Anticommutation bounds for the XY model in a field on a pair of butterflies sharing a wing tip

With Pauli matrices X, Y, Z on 7 sites, H is the sum of
4XᵢXⱼ + YᵢYⱼ on i–j = 1–2, 1–3, 1–4, 2–3, 2–4, 4–5, 4–6, 5–6, 5–7, 6–7
−Zᵢ on every site
Bound its lowest eigenvalue E₀.

Bounds, including those on the stars' eigenvalues, are rounded outwards (lower ones down, upper ones up). Percentages come from the printed bounds.

The 27 terms alone give E₀ ≥ −10×4 − 17×1 = −57. If strings P anticommute in pairs, (Σ cP)² = Σ c². Split H into such groups, and add up their minima:
  4X₁X₂ + Y₁Y₃ − Z₁ ≥ −√18
  Y₁Y₂ + 4X₂X₃ − Z₂ ≥ −√18
  4X₁X₃ + Y₂Y₃ − Z₃ ≥ −√18
  4X₁X₄ + Y₂Y₄ ≥ −√17
  Y₁Y₄ + 4X₄X₅ − Z₄ ≥ −√18
  4X₂X₄ + Y₄Y₅ ≥ −√17
  4X₄X₆ + Y₅Y₆ ≥ −√17
  Y₄Y₆ + 4X₆X₇ − Z₆ ≥ −√18
  4X₅X₆ + Y₅Y₇ − Z₅ ≥ −√18
  4X₅X₇ + Y₆Y₇ − Z₇ ≥ −√18
So E₀ ≥ −7×√18 − 3×√17 ≥ −42.068.

Halving some terms between two groups does better:
  4X₁X₂ + Y₂Y₄ − 0.5Z₂ ≥ −√17.25
  Y₁Y₂ + 4X₂X₃ − 0.5Z₂ ≥ −√17.25
  4X₁X₃ + Y₂Y₃ − Z₃ ≥ −√18
  Y₁Y₃ + 4X₁X₄ − Z₁ ≥ −√18
  Y₁Y₄ + 4X₄X₅ − 0.5Z₄ ≥ −√17.25
  4X₂X₄ + Y₄Y₆ − 0.5Z₄ ≥ −√17.25
  Y₄Y₅ + 4X₅X₆ − Z₅ ≥ −√18
  4X₄X₆ + Y₅Y₆ − Z₆ ≥ −√18
  4X₅X₇ + Y₆Y₇ − 0.5Z₇ ≥ −√17.25
  Y₅Y₇ + 4X₆X₇ − 0.5Z₇ ≥ −√17.25
So E₀ ≥ −6×√17.25 − 4×√18 ≥ −41.891.

Or split H into stars, each with the field on a site and half of each of its bonds. Their lowest eigenvalues are at least −6.187 for {1,2,5,6}, −4.243 for {3,7} and −8.146 for {4}, so E₀ ≥ −41.38.

From above, take a stabilizer state with X₁X₃ = X₁X₄ = X₂X₃ = X₄X₅ = X₄X₆ = X₅X₇ = −1. Then X₂X₄ = X₁X₃·X₁X₄·X₂X₃ = −1, X₆X₇ = X₄X₅·X₄X₆·X₅X₇ = −1, X₁X₂ = X₁X₃·X₂X₃ = +1 (frustrated) and X₅X₆ = X₄X₅·X₄X₆ = +1 (frustrated). The other 17 terms average 0, as each anticommutes with one of these (Y₁Y₂ with X₁X₃, Y₁Y₃ with X₁X₄, Y₁Y₄ with X₁X₃, Y₂Y₃ with X₁X₃, Y₂Y₄ with X₁X₄, Y₄Y₅ with X₁X₄, Y₄Y₆ with X₁X₄, Y₅Y₆ with X₄X₅, …). So E₀ ≤ −8×4 + 2×4 = −24.

Diagonalization certifies −25.18733 ≤ E₀ ≤ −25.18732. Relative to that upper bound, the groups are 66% off, the stars 64% and the stabilizer state 4.7%. A moment bound minimizes ⟨H⟩ requiring only ⟨O†O⟩ ≥ 0, for O in the span of 1 and:
  the 21 single Paulis (24 moments after symmetry): E₀ ≥ −30.001, 19% off
  the 27 terms, knowing only which anticommute (Lovász): E₀ ≥ −41.822, 66% off
  the terms, with their true products (66 moments): E₀ ≥ −26.050, 3.4% off
  + all strings on a site or bond (167 moments, 0.2 s): E₀ ≥ −25.287, 0.40% off
  + products of touching terms (252 moments, 0.5 s): E₀ ≥ −25.1892, 0.0075% off
  + products of any two terms (551 moments, 7 s): E₀ ≥ −25.1874, <0.001% off

Uncertified means of each type of term:
term | Lovász | last relaxation | a ground state
XX | −0.956 | −0.574 | −0.574
YY | −0.239 | −0.120 | −0.120
Z | 0.167 | 0.144 | 0.144